Bounds on the lowest ²A₁ and ⁴B₂ levels of LiHe₂⁴⁺ (equilateral triangle, R = 2 bohr)

Three electrons move in the continuum around fixed nuclei: Li, He(1) and He(2) form an equilateral triangle of side R, where R = 2. In atomic units Ĥ = h₁ + h₂ + h₃ + 1/r₁₂ + 1/r₁₃ + 1/r₂₃, with h = −∇²/2 − 3/r_Li − 2/r_He(1) − 2/r_He(2). Energies omit the nuclear repulsion, 4/2 + 2·6/2 = 8. The point group is C2v, with Li at (0, 0, 0.99), He(1) at (0, 1.00, −0.74) and He(2) at (0, −1.00, −0.74). In each of the sectors ²A₁ (totally symmetric) and ⁴B₂ (transforming like y), the levels are E₀ ≤ E₁ ≤ …, with each multiplet counted once. Enclose E₀.

Bounds are rounded outwards (lower ones and ρ down, upper ones up). Percentage gaps come from the printed numbers.

The simplest bound unites the centres. With the hydrogen-like g_A = −∇²/2 − 7/r_A, h = (3/7)g_Li + (2/7)g_He(1) + (2/7)g_He(2), so dropping the repulsion and filling each g's shells gives at least −55.125 for doublets (1s² 2s) and −36.75 for quartets (1s 2s 2p). The states of h below −1.15 are counted by the eigenvalues above 1 of its Birman–Schwinger kernel. Expanding that in 1950 Sturmians, with a bound on the rest, shows that eigenvalue number 29 is at most 0.981, so there are only 28: 12×a₁ + 7×b₂ + 6×b₁ + 3×a₂. Gaussian orbitals |i⟩ approximate those, and 2×b₁ + 3×a₁ + b₂ more allow for correlation. Bounds on their residuals prove h ≥ Σ eᵢ|i⟩⟨i| − 1.15(1 − P), where P projects on all 34. These are the main ones used below, with their radius about the centre of charge, their mean inverse distance from each kind of centre (which shows where they sit) and their e:

orbital | √⟨r²⟩ | ⟨1/r_Li⟩ | ⟨1/r_He(1)⟩ | e
1a₁ | 1.10 | 2.96 | 0.52 | −6.533
2a₁ | 1.29 | 0.65 | 1.21 | −4.745
1b₂ | 1.42 | 0.53 | 1.32 | −4.308
1b₁ | 1.57 | 0.76 | 0.57 | −3.081
3a₁ | 1.5 | 0.89 | 0.74 | −2.859
2b₂ | 1.7 | 0.85 | 0.59 | −2.824
4a₁ | 2.0 | 0.72 | 0.51 | −2.632
1a₂ | 2.1 | 0.48 | 0.55 | −2.168

Without repulsion a configuration has its bare energy, the sum of its e. Bazley's projection restores part of the repulsion: by Cauchy–Schwarz, 1/r₁₂ is at least the operator that is (Q r₁₂ Q)⁻¹ on a set Q of orbital pairs and 0 elsewhere. One use of it is to split Ĥ into pairs, as half the sum of hᵢ + hⱼ + 2/rᵢⱼ. Each term is then above −10.199 (³A₁) as a triplet and −10.436 (¹A₁) as a singlet. That gives (3/4)(−10.199 − 10.436) ≥ −15.477 for doublets, which have on average 3/2 pairs of each kind, and (3/2)(−10.199) ≥ −15.299 for quartets, whose three pairs are all triplets. With the three projected repulsions kept together, a state with an electron outside P is only known to lie above the other two electrons' bound plus that electron's −1.15. That is a ceiling on the bounds, at −11.562 − 1.15 = −12.712 for doublets and −10.729 − 1.15 = −11.879 for quartets. With all pairs in Q, the sectors with the lowest bounds are:

sector | lowest configuration | bare | configurations | E₀ ≥
²A₁ | (1a₁)² 2a₁ | −6.533 − 6.533 − 4.745 = −17.811 | 3559 | −15.172
²B₂ | (1a₁)² 1b₂ | −6.533 − 6.533 − 4.308 = −17.374 | 3272 | −14.830
²B₁ | (1a₁)² 1b₁ | −6.533 − 6.533 − 3.081 = −16.147 | 3272 | −13.455
²A₂ | (1a₁)² 1a₂ | −6.533 − 6.533 − 2.168 = −15.234 | 2987 | −12.863
⁴B₂ | 1a₁ 2a₁ 1b₂ | −6.533 − 4.745 − 4.308 = −15.586 | 1504 | −14.007
⁴B₁ | 1a₁ 2a₁ 1b₁ | −6.533 − 4.745 − 3.081 = −14.359 | 1504 | −12.665
⁴A₁ | 1a₁ 2a₁ 3a₁ | −6.533 − 4.745 − 2.859 = −14.137 | 1532 | −12.427
⁴A₂ | 1a₁ 1b₂ 1b₁ | −6.533 − 4.308 − 3.081 = −13.922 | 1444 | −12.275

The next bare energies in ²A₁ are 1a₁ (2a₁)² at −16.023, (1a₁)² 3a₁ at −15.925 and (1a₁)² 4a₁ at −15.698. The next bare energies in ⁴B₂ are 1a₁ 2a₁ 2b₂ at −14.102, 1a₁ 1b₂ 3a₁ at −13.700 and 1a₁ 1b₂ 4a₁ at −13.473. With Q limited to pairs of the lowest orbitals (54 s in all), the ceiling and the first two levels' bounds are:

orbitals | ²A₁ ceiling | E₀ ≥ | E₁ ≥ | ⁴B₂ ceiling | E₀ ≥ | E₁ ≥
2 | −12.868 | −15.398 | −15.150 | −11.992 | −15.072 | −13.702
3 | −12.868 | −15.396 | −14.578 | −11.913 | −14.086 | −13.588
4 | −12.866 | −15.394 | −14.576 | −11.913 | −14.086 | −13.588
6 | −12.851 | −15.342 | −14.334 | −11.893 | −14.058 | −12.972
9 | −12.823 | −15.313 | −14.219 | −11.891 | −14.044 | −12.706
13 | −12.817 | −15.299 | −14.202 | −11.888 | −14.030 | −12.459
28 | −12.803 | −15.280 | −14.190 | −11.885 | −14.020 | −12.429
31 | −12.780 | −15.247 | −14.176 | −11.883 | −14.013 | −12.426
34 | −12.712 | −15.172 | −14.165 | −11.879 | −14.007 | −12.408

For a normalized ψ of K symmetrized correlated Gaussians, λ = ⟨Ĥ⟩ is an upper bound and r = (Ĥ − λ)ψ is the residual. If λ < ρ ≤ E₁, then (Ĥ − E₀)(Ĥ − ρ) ≥ 0, which gives Temple's E₀ ≥ λ − ‖r‖²/(ρ − λ). Even with half its kinetic energy, h is certified to stay above −12.9. So with T the electrons' kinetic energy and any s > 0, Ĥ + c ≥ (T + s)/2 for c = 38.7 + s/2. Dividing the product by Ĥ + c discounts the residual's short wavelengths, and gives the weighted bound E₀ ≥ λ − μ(ρ + c)/(ρ − λ) for a certified μ ≥ 2⟨r|(T + s)⁻¹|r⟩. Both norms are rounded up far enough to cover the rounding of λ.

²A₁ has ρ = −14.165, s = 10 and c = 43.7:

K | λ | ‖r‖² | μ | Temple's bound | weighted bound | seconds
2 | −14.534 | 40.2 | 0.586 | −123.5 | −61.438 | 0.2
4 | −14.827 | 29.7 | 0.233 | −59.7 | −25.223 | 0.4
8 | −14.927 | 22.4 | 0.0905 | −44.4 | −18.435 | 0.9
16 | −14.962 | 15.1 | 0.0424 | −34.0 | −16.534 | 2.3
32 | −14.981 | 8.77 | 0.0146 | −25.8 | −15.510 | 6.9
64 | −14.988 | 4.71 | 0.00402 | −20.72 | −15.133 | 26
128 | −14.9899 | 2.70 | 0.000967 | −18.27 | −15.0246 | 100

In the last row ρ − λ = 0.8249, so the weighted bound subtracts 0.000967·29.535/0.8249 ≤ 0.0347.

⁴B₂ has ρ = −12.408, s = 10 and c = 43.7:

K | λ | ‖r‖² | μ | Temple's bound | weighted bound | seconds
2 | −13.465 | 34.1 | 0.671 | −45.8 | −33.330 | 0.3
4 | −13.826 | 25.6 | 0.223 | −31.9 | −18.748 | 0.5
8 | −13.929 | 17.8 | 0.0709 | −25.7 | −15.388 | 1.2
16 | −13.959 | 10.3 | 0.0199 | −20.60 | −14.361 | 2.8
32 | −13.969 | 6.11 | 0.00672 | −17.89 | −14.104 | 7.5
64 | −13.9723 | 2.71 | 0.00149 | −15.71 | −14.0022 | 29
128 | −13.97299 | 1.88 | 0.000351 | −15.18 | −13.98001 | 99

In the last row ρ − λ = 1.56499, so the weighted bound subtracts 0.000351·31.292/1.56499 ≤ 0.00702.

Here are the lower bounds together. In brackets is each one's gap to the best upper bound, relative to the ionization energy (the ion's ground energy, from a separate trial function, less this level's upper bound: −11.419 + 14.989 = 3.570 for ²A₁) and the mean electron repulsion (1.558 for ⁴B₂).

method | ²A₁ | ⁴B₂
united centres | −55.125 (1124%) | −36.75 (1462%)
bare | −17.811 (79%) | −15.586 (104%)
pairs | −15.477 (14%) | −15.299 (85%)
Bazley, 34 orbitals | −15.172 (5.1%) | −14.007 (2.2%)
Temple | −18.27 (92%) | −15.18 (77%)
weighted | −15.0246 (0.97%) | −13.98001 (0.45%)
E₀ ∈ | [−15.0246, −14.9899] | [−13.98001, −13.97299]

⁴B₂ − ²A₁ is in [1.00989, 1.05161], and the first row whose bound on ⁴B₂ proves that order is "Bazley, 34 orbitals". Adding 8 for the centres puts ²A₁ above −7.025, at least 2.197 above separated ground-state Li⁺ + He⁺ + He²⁺ (at most −(3 − 5/16)² − 2 ≤ −9.222, by a screened 1s² trial function). Adding 8 for the centres puts ⁴B₂ above −5.981, at least 2.519 above separated ground-state Li²⁺ + He⁺ + He⁺ (−9/2 − 2 − 2 = −8.5). The lowest doublet is ²A₁, as the same methods give ²B₂ ≥ −14.830, ²B₁ ≥ −13.455 and ²A₂ ≥ −12.863. The lowest quartet is ⁴B₂, as the same methods give ⁴B₁ ≥ −12.665, ⁴A₁ ≥ −12.427 and ⁴A₂ ≥ −12.275. The last trial functions have these means, which are not bounds (Σ runs over the electrons or their pairs, and equivalent centres are averaged):

state | kinetic energy | r₁₂ | Σ1/rᵢⱼ | Σ1/r_Li | Σ1/r_He(1)
²A₁ | 9.071 | 1.68 | 2.594 | 5.822 | 2.297
⁴B₂ | 8.937 | 2.09 | 1.558 | 4.075 | 3.061